Bottom of the lowest band, from local energies, in a square lattice with plane group p4

A particle in the infinite continuum has H = −∇² + V, where

V = 2 C₁ − 3 C₂
C₁ = cos 2x + cos 2y
C₂ = cos(2x + y) + cos(x − 2y)

Lengths are in units of a/2π and energies of (2πħ/a)²/2m, for a square of side a. Reciprocal vectors G = (h, j) have integer entries, and |G|² = h² + j². Bound the least energy E₀, which is measured from V's mean.

Bounds are rounded outwards (lower ones down, upper ones up). Percentages come from the printed numbers.

Term by term V ≥ −(2×2 + 3×2) = −10, and subdividing the cell proves V ≥ v = −7.66. To improve on E₀ ≥ −7.66, write H = (∇ + ∇S)†·(∇ + ∇S) + ε, with S real and periodic. Here ε = V + ∇²S − |∇S|² is the local energy of exp(−S). The first term is nonnegative and annihilates exp(−S), so min ε ≤ E₀ ≤ max ε (Barta).

Build S from C₁ and C₂. Each symmetrized wave C below has −∇²C = tC, so its coefficient in ∇Cᵢ·∇Cⱼ is that in CᵢCⱼ times (tᵢ + tⱼ − t)/2.

wave | t | size at most
C₁ | 4 | 2
C₂ | 5 | 2
C₃ = cos x + cos y | 1 | 2
C₄ = cos(2x − y) + cos(x + 2y) | 5 | 2
C₅ = cos 2x cos 2y | 8 | 1
C₆ = cos(3x − y) + cos(x + 3y) | 10 | 2
C₇ = cos(3x − 2y) + cos(2x + 3y) | 13 | 2
C₈ = cos 4x + cos 4y | 16 | 2
C₉ = cos(4x + y) + cos(x − 4y) | 17 | 2
C₁₀ = cos(4x + 2y) + cos(2x − 4y) | 20 | 2

C₁² = 1 + 2 C₅ + (1/2) C₈, so |∇C₁|² = 4 − 2 C₈
C₁C₂ = (1/2) C₃ + (1/2) C₄ + (1/2) C₇ + (1/2) C₉, so ∇C₁·∇C₂ = 2 C₃ + C₄ − C₇ − 2 C₉
C₂² = 1 + C₆ + (1/2) C₁₀, so |∇C₂|² = 5 − (5/2) C₁₀

For S = s₁C₁ + s₂C₂, ε has mean −4 s₁² − 5 s₂², and its terms include C₁ times 2 − 4 s₁ and C₂ times −3 − 5 s₂.

The coefficients 0.5 and −0.6 would make ∇²S cancel V. Tuned for a term-by-term estimate, S = −0.5 C₂ gives
ε = −1.25 + 2 C₁ − 0.5 C₂ + 0.625 C₁₀.
The waves add up to at most 6.250 in size, so E₀ ≥ −7.50.

Tuned for the true minimum, S = 0.24 C₁ − 0.36 C₂ gives
ε = −0.8784 + 1.04 C₁ − 1.2 C₂ + 0.3456 C₃ + 0.1728 C₄ − 0.1728 C₇ + 0.1152 C₈ − 0.3456 C₉ + 0.324 C₁₀.
At (π/2, π/2), ε ≈ −3.38, and subdivision proves −3.56 ≤ ε ≤ 4.5 everywhere.

Since min ε is concave in S, it can be maximized numerically, and then proved by subdivision. The listed waves join S in order of their terms' sizes in the last ε above. The shortfall is measured from the upper end of −2.5346 ≤ E₀ ≤ −2.5345, which Ritz's method and a Schur complement give in 448 fully symmetric functions (the ground state is positive, so it has that symmetry).

waves in S | rounded coefficients of C₁, C₂ | E₀ ≥ | relative shortfall | time
C₁ and C₂ | 0.24, −0.36 | −3.56 | 40% | 35 ms
+ C₃, C₉ | 0.28, −0.40 | −3.42 | 35% | 27 ms
+ C₄, C₇, C₁₀ | 0.34, −0.47 | −2.93 | 16% | 0.1 s
+ C₅, C₆, C₈ | 0.34, −0.47 | −2.87 | 13% | 95 ms
+ 10 more from the previous row's ε | 0.43, −0.47 | −2.64 | 4.2% | 0.3 s
+ 20 more from the previous row's ε | 0.45, −0.49 | −2.574 | 1.6% | 1.2 s

Second-order perturbation theory gives −2²×1/4 − 3²×1/5 ≈ −2.800, which is provably too low, by about 10% of |E₀|.

Scale V by λ, and compare the first row's bound and relative shortfall with those of the Schur complement on the 6 functions of least t, which lowers λV among the rest to a floor proved afresh for each λ. Barta's bounds use the unrounded coefficients.

λ | E₀ at most | floor of λV | rounded coefficients in S | Barta | Schur
0.25 | −0.17722 | −1.92 | 0.095, −0.13 | −0.415 (134%) | −0.17774 (0.29%)
1 | −2.5345 | −7.66 | 0.24, −0.36 | −3.56 (40%) | −2.89 (14%)
4 | −19.3 | −30.7 | 0.53, −0.84 | −21.1 (9.3%) | −29.0 (50%)
16 | −99.2 | −123 | 1.1, −1.8 | −101.8 (2.6%) | −143.6 (45%)

Barta's bound is the higher only at λ = 4 and 16.